Lehmann's bounds on four ³B₂ levels of He₃⁴⁺ beside a charge −1/2 (60° rhombus, R = 1.25 bohr)

Two electrons move in the continuum around fixed point charges: He(1), He(2), He(3) and X go round a rhombus of side R, whose angle at He(1) is 60°, where R = 1.25. In atomic units Ĥ = h₁ + h₂ + 1/r₁₂, with h = −∇²/2 − 2/r_He(1) − 2/r_He(2) − 2/r_He(3) + (1/2)/r_X. Energies omit the Coulomb energy among the centres, −3·1/1.25 + 2·4/1.25 + 4/2.165 ≈ 5.848. The point group is C2v, with He(1) at (0, 1.08, −0.14), He(2) at (0, 0, 0.48), He(3) at (0, −1.08, −0.14) and X at (0, 0, −0.77). In the sector ³B₂ (transforming like y), the levels are E₀ ≤ E₁ ≤ …, with each multiplet counted once. Enclose the lowest few together.

Energy bounds are rounded outwards (lower ones and ρ down, upper ones up), and certified gaps are rounded up. Heights above E₀ and their percentages come from the printed bounds.

The states of h below −0.695 are counted by the eigenvalues above 1 of its Birman–Schwinger kernel. Expanding that in 2024 Sturmians, with a bound on the rest, shows that eigenvalue number 31 is at most 0.986, so there are only 30: 13×a₁ + 7×b₂ + 7×b₁ + 3×a₂. Gaussian orbitals |i⟩ approximate those, and 3×b₂ + 4×a₁ + a₂ + 2×b₁ more allow for correlation. Bounds on their residuals prove h ≥ Σ eᵢ|i⟩⟨i| − 0.695(1 − P), where P projects on all 40. These are the main ones used below, with their radius about the centre of |charge|, their mean inverse distance from each kind of centre (which shows where they sit) and their e:

orbital | √⟨r²⟩ | ⟨1/r_He(1)⟩ | ⟨1/r_He(2)⟩ | ⟨1/r_X⟩ | e
1a₁ | 0.933 | 0.98 | 1.80 | 0.85 | −5.009
1b₂ | 1.29 | 1.34 | 0.83 | 0.77 | −3.967
2a₁ | 1.31 | 1.11 | 1.31 | 0.74 | −3.263
3a₁ | 1.9 | 0.62 | 0.79 | 0.68 | −2.191
2b₂ | 2.1 | 0.62 | 0.64 | 0.52 | −1.766
3b₂ | 2.7 | 0.52 | 0.46 | 0.44 | −1.575
4b₂ | 3.0 | 0.44 | 0.41 | 0.41 | −1.058
5b₂ | 4.0 | 0.33 | 0.34 | 0.30 | −0.959

Without repulsion a configuration has its bare energy, the sum of its e. A state with an electron outside P is only known to lie above −5.009 − 0.695 = −5.704, a ceiling on every bound from these orbitals. Bazley's projection restores part of the repulsion: by Cauchy–Schwarz, 1/r₁₂ is at least the operator that is (Q r₁₂ Q)⁻¹ on a set Q of configurations and 0 elsewhere, so that replacement lowers every level.

Alone in Q, a configuration is lifted by 1/⟨r₁₂⟩, which is less than its true ⟨1/r₁₂⟩, while the others stay at their bare energies. The lowest few are:

sector | configuration | bare | ⟨r₁₂⟩ | bare + 1/⟨r₁₂⟩ | ⟨1/r₁₂⟩
³B₂ | 1a₁ 1b₂ | −5.009 − 3.967 = −8.976 | 1.741 | −8.40 | 0.655
³B₂ | 1b₂ 2a₁ | −3.967 − 3.263 = −7.230 | 2.031 | −6.74 | 0.582
³B₂ | 1a₁ 2b₂ | −5.009 − 1.766 = −6.775 | 2.051 | −6.29 | 0.577
³B₂ | 1a₁ 3b₂ | −5.009 − 1.575 = −6.584 | 2.736 | −6.22 | 0.436
³B₂ | 1b₂ 3a₁ | −3.967 − 2.191 = −6.158 | 2.166 | −5.70 | 0.567
³B₂ | 1a₁ 4b₂ | −5.009 − 1.058 = −6.067 | 2.989 | −5.73 | 0.405
³B₂ | 1a₁ 5b₂ | −5.009 − 0.959 = −5.968 | 3.795 | −5.70 | 0.323

That projection supplies a ρ ≤ Eₙ. Take the lowest n Ritz functions ψ of K correlated Gaussians, with upper bounds λ and residuals r = (Ĥ − λ)ψ. If their matrix of (Ĥ − x)(Ĥ − ρ) has k negative eigenvalues, then at least k levels lie between x and ρ, so Eₙ₋ₖ > x. That is Lehmann's bound. Even with half its kinetic energy, h is certified to stay above −7.4. So with T the electrons' kinetic energy and any s > 0, Ĥ + c ≥ (T + s)/2 for c = 14.8 + s/2. Dividing the product by Ĥ + c gives a weighted bound, in which (ρ + c)μ takes the place of ‖r‖² when x is near λ, for a certified μ ≥ 2⟨r|(T + s)⁻¹|r⟩. For comparison, "one by one" estimates the gap from applying that to single functions from the top down, each taking as its ρ the better of the result for the level above and Bazley's bound on it.

³B₂ has 17·10 (a₁⊗b₂) + 9·4 (b₁⊗a₂) = 206 configurations. With Q made from the lowest orbitals:

orbitals | size of Q | E₀ ≥ | E₁ ≥ | E₂ ≥ | E₃ ≥ | E₄ ≥
2 | 1 | −8.402 | −7.230 | −6.775 | −6.584 | −6.158
3 | 2 | −8.387 | −6.775 | −6.713 | −6.584 | −6.158
6 | 4 | −8.378 | −6.775 | −6.713 | −6.584 | −6.067
9 | 13 | −8.370 | −6.699 | −6.286 | −6.209 | −6.067
13 | 21 | −8.370 | −6.695 | −6.285 | −6.205 | −6.067
30 | 112 | −8.365 | −6.689 | −6.271 | −6.193 | −5.725
35 | 163 | −8.360 | −6.677 | −6.260 | −6.188 | −5.717
40 | 206 | −8.349 | −6.664 | −6.256 | −6.178 | −5.716

Take n = 4, ρ = −5.716, s = 5 and c = 17.3. In brackets is each Ritz value's gap to its weighted lower bound, with both rounded outwards:

K | λ₀ | λ₁ | λ₂ | λ₃ | seconds
8 | −8.222 (no bound) | −6.495 (no bound) | −5.871 (no bound) | −5.640 (no bound) | 0.2
16 | −8.279 (2.068) | −6.568 (3.441) | −6.063 (2.638) | −6.006 (1.849) | 0.3
32 | −8.313 (0.145) | −6.616 (1.101) | −6.193 (1.220) | −6.121 (1.004) | 1
64 | −8.325 (0.034) | −6.634 (0.123) | −6.225 (0.367) | −6.154 (0.249) | 3.2
128 | −8.3282 (0.0063) | −6.638 (0.026) | −6.232 (0.069) | −6.159 (0.064) | 11
256 | −8.3287 (0.0011) | −6.6395 (0.0043) | −6.233 (0.014) | −6.1605 (0.0099) | 49

At K = 256, the certified gaps compare with the estimates from the matrix's diagonal alone:

level | ‖r‖²/(ρ − λ) | unweighted gap | μ(ρ + c)/(ρ − λ) | weighted gap | one by one
E₀ | 0.757/2.6127 ≈ 0.29 | 0.31 | 0.000233·11.584/2.6127 ≈ 0.0010 | 0.0011 | 0.0015
E₁ | 0.883/0.9235 ≈ 0.96 | 0.96 | 0.000331·11.584/0.9235 ≈ 0.0042 | 0.0043 | 0.0095
E₂ | 0.618/0.517 ≈ 1.2 | 1.2 | 0.000567·11.584/0.517 ≈ 0.013 | 0.014 | 0.10
E₃ | 0.508/0.4445 ≈ 1.1 | 1.2 | 0.000376·11.584/0.4445 ≈ 0.0098 | 0.0099 | 0.0098

level | leading configurations (uncertified) | best enclosure | height above E₀
E₀ | 1a₁ 1b₂ 99% | [−8.3298, −8.3287] | —
E₁ | 1b₂ 2a₁ 98% | [−6.6438, −6.6395] | [1.6849, 1.6903] (±0.16%)
E₂ | 1a₁ 2b₂ 88%, 1a₁ 3b₂ 7% | [−6.247, −6.233] | [2.0817, 2.0968] (±0.36%)
E₃ | 1a₁ 3b₂ 89%, 1a₁ 2b₂ 6% | [−6.1704, −6.1605] | [2.1583, 2.1693] (±0.25%)